Certified bond orders and spin correlations of a pentagonal prism in the attractive Hubbard model

The 10 sites have one orbital each, and the 15 bonds are 1–2–3–4–5, 6–7–8–9–10, 1–5, 1–6, 2–7, 3–8, 4–9, 5–10 and 6–10. The Hamiltonian is H = −t Σ hᵢⱼ + U Σ nᵢ↑nᵢ↓, where hᵢⱼ = Σσ (c†ᵢσ cⱼσ + h.c.) hops along a bond. Here t = 1 and U = −4, so energies are in units of t.

Consider the lowest state of this finite lattice model with nine electrons and total spin S = Sᶻ = 1/2, or the equal mixture if there are several. We bound its expectation values of seven local operators X, such as h₁₂, n₁↑n₁↓ and S₁·S₂. A bond's order is ⟨hᵢⱼ⟩/2.

Bounds are rounded outwards (lower ones down, upper ones up, after a tiny safety margin that can shift even round values). Ratios and percentages come from the printed numbers.

The one-electron levels are −3, −1.618 (twice), −1, 0.382 (twice), 0.618 (twice) and 2.618 (twice), so nine free electrons leave an open shell, with one in the two orbitals at 0.382. A Lanczos vector of spin 1/2 over 52,920 determinants shows that the lowest doublet has ⟨H⟩ ≤ −24.3113, against −22.9299 for the best determinant found, a correlation energy of 1.3814. So that doublet's ⟨X⟩ lies between the least and greatest values over all moments that obey its ceiling on ⟨H⟩, make ⟨A†B⟩ a positive semidefinite matrix, and have ⟨A†Z⟩ = 0 for Z = Σnᵢ − 9 and the total Sᶻ − 1/2 and S⁺. They are also invariant under the 20 permutations of the sites that preserve H. A and B run over 1, cᵢσ, nᵢ, nᵢ↑nᵢ↓, cᵢ↑cᵢ↓ and the spins Sᵢ and the families below, together with adjoints, spin-rotated images and i ↔ j.

level | added | moments | ⟨H⟩ ≥ | room under the ceiling | room/correlation energy | seconds for all X
1 | nᵢ↓cᵢ↑ on the 10 sites | 73 | −25.9180 | 1.6067 | 116% | 1.1
2 | c†ⱼ↓cᵢ↑cᵢ↓ on the 15 bonds; nᵢcⱼ↑ on the 15 bonds | 331 | −25.1534 | 0.8421 | 61% | 8.2
3 | c†ᵢσ cⱼσ′ and cᵢσ cⱼσ′ on the 15 bonds; c†ₖ↓cᵢ↑cᵢ↓ on the 20 pairs i, k two bonds apart; nᵢcₖ↑ on the 20 pairs i, k two bonds apart; Sᶻᵢcⱼ↑ + S⁻ᵢcⱼ↓ on the 15 bonds | 1398 | −24.9306 | 0.6193 | 45% | 190
4 | stationarity conditions, ⟨[H, A†B]⟩ = 0, true of any eigenstate, for A and B of the form cᵢ↑ or nᵢ↓cᵢ↑ | 1398 | −24.9193 | 0.6080 | 44% | 140

Each end of each interval on ⟨X⟩ has its own verified certificate.

X | level 1 | level 2 | level 3 | level 4 | symmetry-averaged trial state
h₁₂ | [0.37, 1.11] | [0.51, 1.08] | [0.591, 1.057] | [0.622, 1.002] | 0.920
h₁₆ | [0.07, 1.39] | [0.27, 1.18] | [0.339, 1.047] | [0.357, 0.982] | 0.567
h₁₂ − h₁₆ | [−0.97, 0.96] | [−0.62, 0.71] | [−0.412, 0.628] | [−0.346, 0.587] | 0.353
n₁↑n₁↓ | [0.260, 0.389] | [0.266, 0.371] | [0.270, 0.364] | [0.285, 0.344] | 0.307
S₁·S₂ | [−0.19, 0.24] | [−0.18, 0.23] | [−0.096, −0.008] | [−0.081, −0.017] | −0.050
S₁·S₃ | [−0.19, 0.24] | [−0.18, 0.23] | [−0.044, 0.056] | [−0.043, 0.056] | −0.001
S₁·S₆ | [−0.23, 0.24] | [−0.23, 0.23] | [−0.101, 0.019] | [−0.085, 0.010] | −0.023

No level proves that ⟨h₁₂⟩ > ⟨h₁₆⟩, as in the trial state. Subtracting level 4's intervals of h₁₂ and h₁₆ would give [−0.360, 0.645], 1.08 times as wide as bounding the difference itself. Stationarity narrows the intervals by 1% for S₁·S₃ up to 37% for n₁↑n₁↓.

A worse trial state raises the ceiling. At level 3 the interval for h₁₆ then grows like this:

ceiling raised by | room | interval | width/√room
0 | 0.6193 | [0.339, 1.047] | 0.90
0.6 | 1.2193 | [0.202, 1.217] | 0.92
2 | 2.6193 | [−0.081, 1.515] | 0.99
9 | 9.6193 | [−0.931, 1.801] | 0.88

From the first row to the third, the width goes as the room to the power 0.56.